Lattice gas on the Shastry–Sutherland lattice, with a hard core, V₆, V₇, V₈ and V₉

The infinite Shastry–Sutherland lattice has sites (1,−2), (−2,−1), (2,1), (−1,2), repeated with periods (6,0) and (0,6), with metric R² = x² + y². Each site has an occupation n = 0 or 1, and H = Σ V nᵢnⱼ, counting each pair once, with couplings labelled by symmetry class. No two particles may form a pair of class 1, 2, 3, 4 or 5.

class | R² | example | pairs per site
1 | 8 | (4,−1) to (2,1) | 1/2
2 | 10 | (2,1) to (−1,2) | 2
3 | 20 | (−2,−1) to (2,1) | 1
4 | 32 | (1,−2) to (5,2) | 1/2
5 | 34 | (1,−2) to (−4,1) | 2
6 | 36 | (−4,1) to (2,1) | 2
7 | 58 | (−5,−2) to (2,1) | 2
8 | 68 | (4,−1) to (−4,1) | 1
9 | 72 | (1,−2) to (−5,4) | 1

Bound the least energy per site E₀ at each density θ from 0 to close packing, for (V₆, V₇, V₈, V₉) = (20, 3, 19, 21), (12, 9, 4, 8), (3, 1, 1, 1), (6, 5, −2, 6), (10, 5, −3, 7), (3, 1, −1, 1) and (3, 2, −2, 1).

With spatial averages θ = ⟨n⟩ and P = ⟨nᵢnⱼ⟩, the energy per site is E = 2V₆P₆ + 2V₇P₇ + V₈P₈ + V₉P₉. An inequality that holds in every state of a small cluster can be averaged over all the cluster's symmetry images. That makes it a linear constraint on these moments in any configuration, periodic or not. Below, a, b, c, … are the values on a cluster's sites, in order, and brackets give the classes of their pairs. Coexisting domains of two structures attain the chord between their points (θ, E). Kanamori's method proves a chord to be E₀ by writing E minus the chord as a sum of nonnegative terms.

For (20, 3, 19, 21), E = 40P₆ + 6P₇ + 19P₈ + 21P₉. A search of periodic cells suggests these structures, with moments (θ, P₆, P₇, P₈, P₉):
I: the empty lattice; (0, 0, 0, 0, 0); E = 0
II: particles only where 5x − y ≡ 1, 5 mod 24 (16-site cell); (1/8, 0, 0, 0, 0); E = 0
III: particles only where y ≡ 2 mod 9 (12-site cell); (1/6, 1/12, 0, 0, 0); E = 10/3
IV: particles only where y ≡ 1, 8 mod 15 (20-site cell); (1/5, 1/10, 1/10, 1/10, 0); E = 13/2
V: particles only where x + y ≡ 2 mod 3 (4-site cell); (1/4, 1/4, 0, 0, 1/4); E = 61/4

Chord I–II is exact, as E = 40P₆ + 6P₇ + 19P₈ + 21P₉ ≥ 0.
On the 8-site cluster a (−1,−4), b (1,−2), c (−2,−1), d (4,−1), e (−4,1), f (2,1), g (−1,2), k (1,4) [ab, ac, ad, ae, af, bc, bd, be, bf, bg, ce, cf, cg, ck, df, dg, dk, eg, ek, fg, fk, gk excluded; ag, bk, cd, ef in class 6; ak, de in 8], the integer N = a+b+c+d+e+f+g+k has ⟨N⟩ = 8θ and ⟨N²⟩ = 8θ + 8P₆ + 4P₈, so (N−1)(N−2) ≥ 0 gives L₁ = 1 − 8θ + 4P₆ + 2P₈ ≥ 0.
On the 8-site cluster a (1,−2), b (−2,−1), c (4,−1), d (2,1), e (−1,2), f (5,2), g (1,4), k (4,5) [ab, ac, ad, ae, af, bd, be, bg, cd, ce, cf, cg, de, df, dg, dk, eg, ek, fg, fk, gk excluded; ag, bc, ck, ef in 6; ak, bf in 7; bk in 9], N = a+b+c+d+e+f+g+k has ⟨N⟩ = 8θ and ⟨N²⟩ = 8θ + 8P₆ + 4P₇ + 2P₉, so (N−1)(N−2) ≥ 0 gives L₂ = 1 − 8θ + 4P₆ + 2P₇ + P₉ ≥ 0.
Chord II–III is exact, as E − (80θ − 10) = (19/2)L₁ + (1/2)L₂ + 5P₇ + (41/2)P₉ ≥ 0.
On (−4,1), (2,1), (2,7) [ab, bc in 6; ac in 9], (a−b+c)(a−b+c−1) ≥ 0 gives L₃ = θ − 2P₆ + P₉ ≥ 0.
Chord III–IV is exact, as E − (95θ − 25/2) = (19/2)L₁ + 3L₂ + 5L₃ + 13P₉ ≥ 0.
On (1,−2), (2,1), (8,1) [ab excluded; bc in 6; ac in 7], (a+b−c)(a+b−c−1) ≥ 0 gives L₄ = θ − P₆ − P₇ ≥ 0.
On a (1,−2), b (−2,−1), c (2,1), d (−1,2), e (1,4), f (4,5) [ab, ac, ad, bc, bd, be, cd, ce, cf, de, df, ef excluded; ae in 6; af in 7; bf in 9], N = a+b+c+d+e+f has ⟨N⟩ = 6θ and ⟨N²⟩ = 6θ + 2P₆ + 2P₇ + 2P₉, so (N−1)(N−2) ≥ 0 gives L₅ = 1 − 6θ + P₆ + P₇ + P₉ ≥ 0.
Chord IV–V is exact, as E − (175θ − 57/2) = (19/2)L₁ + 2L₃ + 13L₄ + 19L₅ ≥ 0.
On (1,−2), (−5,4) [in class 9], L₆ = ⟨a(1−b)⟩ = θ − P₉ ≥ 0.
Also 1/4 − θ = (1/4)L₄ + (1/4)L₅ + (1/4)L₆, so V is close-packed.

So at chemical potential μ the ground state has θ = 1/8 for 0 < μ < 80, θ = 1/6 for 80 < μ < 95 and θ = 1/5 for 95 < μ < 175. A linear program at fixed θ also bounds E₀, starting from the range that the one-site moment leaves each term alone (Fréchet's inequalities). The table gives its bound at the θ of II, III, IV and V as larger clusters are admitted, and the worst gap there, relative to |E| = 61/4 of V.

θ | 1/8 | 1/6 | 1/5 | 1/4 | gap
each term alone (Fréchet) | 0 | 0 | 0 | 0 | 100%
plus L on ≤ 3 sites | 0 | 0 | 0 | 0 | 100%
plus L on ≤ 6 sites | 0 | 0 | 6/5 | 27/4 | 56%
plus L on ≤ 8 sites | 0 | 10/3 | 13/2 | 61/4 | 0

For (12, 9, 4, 8), E = 24P₆ + 18P₇ + 4P₈ + 8P₉. The candidates are:
I: θ = 0, E = 0
II: θ = 1/8, E = 0
III: θ = 1/6, E = 2
V: θ = 1/4, E = 8

Chord I–II is exact, as E = 24P₆ + 18P₇ + 4P₈ + 8P₉ ≥ 0.
Chord II–III is exact, as E − (48θ − 6) = 2L₁ + 4L₂ + 10P₇ + 4P₉ ≥ 0.
On a (1,−2), b (−2,−1), c (2,1), d (−1,2), e (5,2), f (1,4), g (4,5) [ab, ac, ad, ae, bc, bd, bf, cd, ce, cf, cg, df, dg, ef, eg, fg excluded; af, de in 6; ag, be in 7; bg in 9], N = a+b+c+d+e+f+g has ⟨N⟩ = 7θ and ⟨N²⟩ = 7θ + 4P₆ + 4P₇ + 2P₉, so (N−1)(N−2) ≥ 0 gives L₇ = 1 − 7θ + 2P₆ + 2P₇ + P₉ ≥ 0.
Chord III–V is exact, as E − (72θ − 10) = 2L₁ + 8L₇ + 2P₇ ≥ 0.
So θ = 1/8 for 0 < μ < 48 and θ = 1/6 for 48 < μ < 72. At θ = 1/4 the linear program's bound, with Fréchet's inequalities always kept, drops from 8 to 29/4 without L₁. No other single L matters there.

For (3, 1, 1, 1), E = 6P₆ + 2P₇ + P₈ + P₉. The candidates are:
I: θ = 0, E = 0
II: θ = 1/8, E = 0
IV: θ = 1/5, E = 9/10
V: θ = 1/4, E = 7/4

Chord I–II is exact, as E = 6P₆ + 2P₇ + P₈ + P₉ ≥ 0.
Chord II–IV is exact, as E − (12θ − 3/2) = (1/2)L₁ + L₂ ≥ 0.
On (4,−1), (−4,1), (2,1) [ac excluded; bc in 6; ab in 8], (a−b+c)(a−b+c−1) ≥ 0 gives L₈ = θ − P₆ − P₈ ≥ 0.
Chord IV–V is exact, as E − (17θ − 5/2) = (3/2)L₁ + L₇ + 2L₈ ≥ 0.
So θ = 1/8 for 0 < μ < 12 and θ = 1/5 for 12 < μ < 17. At θ = 1/4 the linear program's bound drops from 7/4 to 5/4 without L₁ and 3/2 without L₈. No other single L matters there.

For (6, 5, −2, 6), E = 12P₆ + 10P₇ − 2P₈ + 6P₉. The candidates are:
I: θ = 0, E = 0
VI: particles only at (4,−7), (2,1), (−7,2), (−5,10), with periods (18,0), (0,18) (36-site cell); (1/9, 0, 0, 1/18, 0); E = −1/9
II: θ = 1/8, E = 0
VII: particles only where y ≡ 2, 10 mod 18 (12-site cell); (1/6, 1/12, 0, 1/12, 0); E = 5/6
IV: θ = 1/5, E = 2
V: θ = 1/4, E = 9/2

On (4,−1), (−4,1), (2,7) [ab, ac in 8; bc in 9], (b+c−a)(b+c−a−1) ≥ 0 gives L₉ = θ − 2P₈ + P₉ ≥ 0.
Chord I–VI is exact, as E + θ = L₉ + 12P₆ + 10P₇ + 5P₉ ≥ 0.
On a (1,−2), b (−2,−1), c (4,−1), d (−4,1), e (2,1), f (−1,2), g (5,2), k (1,4), l (−2,5), m (4,5), o (2,7), add these lines, whose means follow the arrows:
  −(a + b + e + f + g + k + l + m) → −8θ
  ak + bc + bl + cm + fg + lm → 6P₆
  al + am + bg + gl → 4P₇
  −(cd + co) → −2P₈
  bm + do → 2P₉
Over 44 allowed states the least sum is −1, so L₁₀ = 1 − 8θ + 6P₆ + 4P₇ − 2P₈ + 2P₉ ≥ 0.
Chord VI–II is exact, as E − (8θ − 1) = L₁₀ + 6P₆ + 6P₇ + 4P₉ ≥ 0.
Chord II–VII is exact, as E − (20θ − 5/2) = (3/2)L₂ + L₁₀ + 3P₇ + (5/2)P₉ ≥ 0.
Chord VII–IV is exact, as E − (35θ − 5) = L₂ + 4L₇ + L₉ ≥ 0.
Chord IV–V is exact, as E − (50θ − 8) = 2L₁ + 2L₅ + 4L₇ + 6L₈ ≥ 0.
So θ = 1/9 for −1 < μ < 8, θ = 1/8 for 8 < μ < 20, θ = 1/6 for 20 < μ < 35 and θ = 1/5 for 35 < μ < 50. At θ = 1/4 the linear program's bound drops from 9/2 to 4 without L₁ and 15/4 without L₈. No other single L matters there.

For (10, 5, −3, 7), E = 20P₆ + 10P₇ − 3P₈ + 7P₉. The candidates are:
I: θ = 0, E = 0
VI: θ = 1/9, E = −1/6
II: θ = 1/8, E = 0
VIII: particles only at (7,−8), (−2,−7), (10,−1), (2,1), (−4,7), (5,8), (−7,14), (1,16), with periods (18,0), (0,30) (60-site cell); (2/15, 0, 1/30, 1/30, 0); E = 7/30
IX: particles only where 4x − y ≡ 0, 5, 31, 36 mod 60 (40-site cell); (3/20, 1/40, 1/20, 3/40, 0); E = 31/40
IV: θ = 1/5, E = 27/10
V: θ = 1/4, E = 27/4

Chord I–VI is exact, as E + (3/2)θ = (3/2)L₉ + 20P₆ + 10P₇ + (11/2)P₉ ≥ 0.
Chord VI–II is exact, as E − (12θ − 3/2) = (3/2)L₁₀ + 11P₆ + 4P₇ + 4P₉ ≥ 0.
Chord II–VIII is exact, as E − (28θ − 7/2) = L₁ + (5/2)L₁₀ + P₆ + 2P₉ ≥ 0.
On a (−1,−4), b (1,−2), c (−2,−1), d (4,−1), e (−4,1), f (2,1), g (−1,2), k (5,2), l (1,4), m (−2,5), o (2,7), add:
  −(a + b + c + e + f + g + l) → −7θ
  ag + bl + cd + cm + ef → 5P₆
  −km → −P₇
  al − do → 0, in class 8
  eo → P₉
  ak − dm → 0, in a further class 9′, with R² = 72
Over 40 allowed states the least sum is −1, so L₁₁ = 1 − 7θ + 5P₆ − P₇ + P₉ ≥ 0.
Chord VIII–IX is not proved: E − ((65/2)θ − 181/44) = (3/44)L₁ + (91/44)L₂ + (69/44)L₁₀ + (9/22)L₁₁ + (61/44)P₉ ≥ 0 falls 3/220 short, at moments (3/22, 0, 1/22, 1/22, 0) for which no structure was found.
Chord IX–IV is exact, as E − ((77/2)θ − 5) = 5L₂ + (3/2)L₉ + (1/2)P₉ ≥ 0.
Chord IV–V is exact, as E − (81θ − 27/2) = (13/2)L₁ + 4L₅ + 3L₇ + 16L₈ ≥ 0.
So θ = 1/9 for −3/2 < μ < 12, θ = 1/8 for 12 < μ < 28 and θ = 1/5 for 77/2 < μ < 81. This leaves out the structures next to an unproved chord. At θ = 1/4 the linear program's bound drops from 27/4 to 41/8 without L₁ and 19/4 without L₈. No other single L matters there.

For (3, 1, −1, 1), E = 6P₆ + 2P₇ − P₈ + P₉. The candidates are:
I: θ = 0, E = 0
VI: θ = 1/9, E = −1/18
X: particles only where 4x + y ≡ 0, 10 mod 15 (20-site cell); (3/20, 0, 1/20, 1/10, 1/10); E = 1/10
IV: θ = 1/5, E = 7/10
V: θ = 1/4, E = 7/4

Chord I–VI is exact, as E + (1/2)θ = (1/2)L₉ + 6P₆ + 2P₇ + (1/2)P₉ ≥ 0.
Chord VI–X is exact, as E − (4θ − 1/2) = (1/2)L₁₀ + 3P₆ ≥ 0.
On the sites of L₁₀, add:
  −(a + b + d + g + m + o) − 2(e + f + k + l) → −14θ
  ak + bc + bl + cm + de + eo + fg + lm → 8P₆
  al + gl → 2P₇
  −(cd + co) → −2P₈
  2do → 2P₉
Over 44 allowed states the least sum is −2, so L₁₂ = 1 − 7θ + 4P₆ + P₇ − P₈ + P₉ ≥ 0.
On a (1,−2), b (−2,−1), c (4,−1), d (−4,1), e (2,1), f (−1,2), g (5,2), k (−5,4), l (1,4), m (−2,5), o (4,5), p (2,7), add:
  −(a + b + g + k + o) − 2(e + f + l + m) → −13θ
  al + bm + fg + kl + mo → 5P₆
  am + ek + gm → 3P₇
  −(cd + cp) → −2P₈
  ko − dg → 0, in a further class 11, with R² = 82
Over 58 allowed states the least sum is −2, so L₁₃ = 2 − 13θ + 5P₆ + 3P₇ − 2P₈ ≥ 0.
Chord X–IV is exact, as E − (12θ − 17/10) = (9/20)L₂ + (1/4)L₁₁ + (3/10)L₁₂ + (7/20)L₁₃ ≥ 0.
Chord IV–V is exact, as E − (21θ − 7/2) = (5/6)L₁ + L₃ + 2L₄ + (4/3)L₁₃ ≥ 0.
So θ = 1/9 for −1/2 < μ < 4, θ = 3/20 for 4 < μ < 12 and θ = 1/5 for 12 < μ < 21.

For (3, 2, −2, 1), E = 6P₆ + 4P₇ − 2P₈ + P₉. The candidates are:
I: θ = 0, E = 0
XI: particles only where x − y ≡ 1, 11 mod 24 (16-site cell); (1/8, 0, 0, 1/8, 1/8); E = −1/8
X: θ = 3/20, E = 1/10
IV: θ = 1/5, E = 4/5
V: θ = 1/4, E = 7/4

Chord I–XI is exact, as E + θ = L₉ + 6P₆ + 4P₇ ≥ 0.
On a (1,−2), b (−2,−1), c (4,−1), d (−4,1), e (2,1), f (−1,2), g (5,2), k (1,4), l (−2,5), add:
  −(a + b + e + f + g + k + l) → −7θ
  ak + bl + fg → 3P₆
  al + bg + gl → 3P₇
  −cd → −P₈
Over 23 allowed states the least sum is −1, so L₁₄ = 1 − 7θ + 3P₆ + 3P₇ − P₈ ≥ 0.
On a (1,−2), b (−2,−1), c (4,−1), d (−4,1), e (2,1), f (−1,2), g (5,2), k (−5,4), l (1,4), m (−2,5), o (4,5), p (2,7), r (−1,8), add:
  d + p − (a + b + g + k + o + r) − 2(e + f + l + m) → −12θ
  al + bm + fg + fr + kl + mo − (de + ep) → 4P₆
  am + ek + er + gm → 4P₇
  −2(cd + cp) → −4P₈
  br + ko − (ap + dg) → 0, in class 11
Over 72 allowed states the least sum is −2, so L₁₅ = 1 − 6θ + 2P₆ + 2P₇ − 2P₈ ≥ 0.
Chord XI–X is exact, as E − (9θ − 5/4) = (1/2)L₁₀ + (1/2)L₁₄ + (1/4)L₁₅ + P₆ ≥ 0.
Chord X–IV is exact, as E − (14θ − 2) = L₂ + L₁₅ ≥ 0.
Chord IV–V is exact, as E − (19θ − 3) = L₁ + L₃ + 2L₁₅ ≥ 0.
So θ = 1/8 for −1 < μ < 9, θ = 3/20 for 9 < μ < 14 and θ = 1/5 for 14 < μ < 19.

The searches whose results were kept took 0.6 s, with candidate clusters and inequalities already listed.